Magnetization steps of spins 5/2 on a fan of 5 triangles

All 7 sites have spin s = 5/2. H = Σ J Sᵢ·Sⱼ over 11 bonds:
J = 1 on 1–2, 1–7, 2–3, 2–7, 3–4, 3–7, 4–5, 4–7, 5–6, 5–7, 6–7
Bound the lowest energy E(S) of each total spin. With M the total Sᶻ, which M are provably the ground state's in H − hM?

Bounds on E(S) are rounded outwards (lower ones down, upper ones up). Gaps, steps and percentages come from the printed numbers.

The polarized state has E(35/2) = 11×6.25 = 68.75. A magnon Σ uᵢS⁻ᵢ lowers this by ε if εuᵢ = Σⱼ J sⱼ(uᵢ − uⱼ). Here Σⱼ J sⱼ is 5 on {1,6}, 7.5 on {2,3,4,5} and 15 on {7}, which leads to ε(ε − 5)(ε − 15/2)(ε − 10)(ε − 35/2)(ε² − 15ε + 75/2) = 0. The largest ε is 17.5. With each spin split into 2s spins 1/2, magnons are bosons whose hard cores and SᶻSᶻ repulsion (J > 0) only raise the energy, so E(35/2 − k) ≥ 68.75 − 17.5k, and ε is the saturation field. A mode with this ε has u = 1 on {1…6} and −6 on {7}.

For S = 25/2, split H − 10.85M into solvable pieces, whose minima add up to a lower bound. S(A) sums the spins on the sites A, and a ⊗ b → c gives the sizes of two spins and of their sum. M′ is a piece's own M:
  0.9 S₁·S₂ − 4.5M′ is least at 5/2 ⊗ 5/2 → 4: 0.9×1.25 − 4.5×4 = −16.875; likewise S₅·S₆
  0.4 S₂·S₃ − 2M′ is least at 5/2 ⊗ 5/2 → 4: 0.4×1.25 − 2×4 = −7.5; likewise S₄·S₅
  0.9 S₃·S₄ − 4.5M′ is least at 5/2 ⊗ 5/2 → 4: 0.9×1.25 − 4.5×4 = −16.875
  0.15 S₇·S(1,2,6) − 0.9M′ is least at 5/2 ⊗ 15/2 → 5: 0.15×(−21.25) − 0.9×5 = −7.6875; likewise S₇·S(1,5,6)
  0.15 S₇·S(1,3,6) − 0.9M′ is least at 5/2 ⊗ 15/2 → 5: 0.15×(−21.25) − 0.9×5 = −7.6875; likewise S₇·S(1,4,6)
  0.15 S₇·S(1,2,3,6) − 1.2M′ is least at 5/2 ⊗ 10 → 15/2: 0.15×(−27.5) − 1.2×(15/2) = −13.125; likewise S₇·S(1,4,5,6)
  0.05 S(1,2,7)² − 0.35M′ is least at spin 5/2: 0.05×8.75 − 0.35×(5/2) = −0.4375; likewise S(5,6,7)²
  0.3 S(2,3,7)² − 1.9M′ is least at spin 5/2: 0.3×8.75 − 1.9×(5/2) = −2.125; likewise S(4,5,7)²
  0.05 S(3,4,7)² − 0.35M′ is least at spin 5/2: 0.05×8.75 − 0.35×(5/2) = −0.4375
Bonds in several pieces get their full J: 0.9 + 0.1 = 1 on 1–2, 3–4; 6×0.15 + 0.1 = 1 on 1–7; 0.6 + 0.4 = 1 on 2–3; 0.6 + 2×0.15 + 0.1 = 1 on 2–7, 3–7 (and bonds equivalent by symmetry). The pieces' fields total 4.5 + 2×1.2 + 4×0.9 + 0.35 = 10.85 on 1, 6; 4.5 + 2 + 1.9 + 1.2 + 0.9 + 0.35 = 10.85 on 2, 3, 4, 5; 2×1.9 + 2×1.2 + 4×0.9 + 3×0.35 = 10.85 on 7. Subtract the squares' s(s+1) terms, 19.6875. The sum is −2×16.875 − 2×7.5 − 16.875 − 2×7.6875 − 2×7.6875 − 2×13.125 − 2×0.4375 − 2×2.125 − 0.4375 − 19.6875 = −147.875, so at M = S, E(S) ≥ −147.875 + 10.85S.

A moment bound minimizes ⟨H⟩ requiring only ⟨O†O⟩ ≥ 0 for spin polynomials O of a given degree (at degree 3, scalars and vectors on connected sites), and that S² acts as S(S+1) in the moments used. From degree 2 it also uses two facts about a sector's lowest state: ⟨[H, Sᵢ·Sⱼ×Sₖ]⟩ = 0, and ⟨[O, [H, O]]⟩ ≥ 0 for O = Σ c Sᵢ·Sⱼ. At S = 25/2 the sizes are 12 (<0.1 s), 135 (<0.1 s) and 645 (1 s) moments. Certified bounds on E(S), with the pieces retuned for each S:
S | multiplets | magnons ≥ | pieces ≥ | degree 1 ≥ | degree 2 ≥ | degree 3 ≥ | trial ≤
33/2 | 6 | 51.25 | 49.30 | 26.24 | 51.24 | 51.24 | 51.25
31/2 | 21 | 33.75 | 31.33 | 9.74 | 34.74 | 34.74 | 34.76
29/2 | 56 | 16.25 | 14.99 | −5.76 | 19.24 | 19.24 | 19.26
27/2 | 126 | −1.25 | 0.38 | −14.95 | 4.74 | 4.74 | 4.76
25/2 | 252 | −18.75 | −12.09 | −21.97 | −8.76 | −8.76 | −8.74
23/2 | 455 | −36.25 | −21.05 | −28.21 | −15.67 | −15.59 | −15.58
21/2 | 750 | −53.75 | −28.75 | −33.73 | −21.78 | −21.63 | −21.61
19/2 | 1140 | −71.25 | −34.75 | −38.54 | −27.13 | −26.93 | −26.91
17/2 | 1610 | −88.75 | −40.75 | −42.68 | −31.77 | −31.53 | −31.50
15/2 | 2121 | −106.25 | −44.92 | −46.16 | −35.72 | −35.47 | −35.43
13/2 | 2604 | −123.75 | −48.61 | −48.99 | −39.02 | −38.76 | −38.72
11/2 | 2975 | −141.25 | −51.82 | −51.19 | −41.68 | −41.42 | −41.38
9/2 | 3150 | −158.75 | −54.39 | −52.74 | −43.70 | −43.45 | −43.41
7/2 | 3060 | −176.25 | −55.75 | −53.65 | −45.08 | −44.84 | −44.80
5/2 | 2666 | −193.75 | −55.75 | −53.90 | −45.79 | −45.56 | −45.53
3/2 | 1974 | −211.25 | −55.75 | −53.47 | −45.77 | −45.59 | −45.57
1/2 | 1050 | −228.75 | −55.75 | −52.33 | −45.03 | −44.92 | −44.88
At S = 1/2 the degree 3 minimization didn't converge, so that bound holds but may be needlessly low.

Relative to the spectrum's width, about 68.75 + 45.57 = 114.32, the worst gaps to the trial energies are 161% for magnons (at S = 1/2), 9.6% for pieces (at S = 9/2), 22% for degree 1 (at S = 29/2), 0.26% for degree 2 (at S = 11/2) and 0.035% for degree 3.

M = S is lowest wherever its trial energy − hS is below the lower bound − hS′ of every other spin S′. That proves these steps below saturation:
  M = 3/2 between h = 0 and −45.56 + 45.57 = 0.01
  M = 5/2 between h = −45.53 + 45.59 = 0.06 and −44.84 + 45.53 = 0.69
  M = 7/2 between h = −44.8 + 45.56 = 0.76 and −43.45 + 44.8 = 1.35
  M = 9/2 between h = −43.41 + 44.84 = 1.43 and −41.42 + 43.41 = 1.99
  M = 11/2 between h = −41.38 + 43.45 = 2.07 and −38.76 + 41.38 = 2.62
  M = 13/2 between h = −38.72 + 41.42 = 2.7 and −35.47 + 38.72 = 3.25
  M = 15/2 between h = −35.43 + 38.76 = 3.33 and −31.53 + 35.43 = 3.9
  M = 17/2 between h = −31.5 + 35.47 = 3.97 and −26.93 + 31.5 = 4.57
  M = 19/2 between h = −26.91 + 31.53 = 4.62 and −21.63 + 26.91 = 5.28
  M = 21/2 between h = −21.61 + 26.93 = 5.32 and −15.59 + 21.61 = 6.02
  M = 23/2 between h = −15.58 + 21.63 = 6.05 and −8.76 + 15.58 = 6.82
  M = 25/2 between h = −8.74 + 15.59 = 6.85 and 4.74 + 8.74 = 13.48
  M = 27/2 between h = 4.76 + 8.76 = 13.52 and 19.24 − 4.76 = 14.48
  M = 29/2 between h = 19.26 − 4.74 = 14.52 and 34.74 − 19.26 = 15.48
  M = 31/2 between h = 34.76 − 19.24 = 15.52 and 51.25 − 34.76 = 16.49
  M = 33/2 between h = 51.25 − 34.74 = 16.51 and 68.75 − 51.25 = 17.5
The widest of these, at 5/7 of the full M, spans 38% of the saturation field. With the upper and lower bounds swapped, the same test shows that S = 1/2 is never lowest at any h ≥ 0.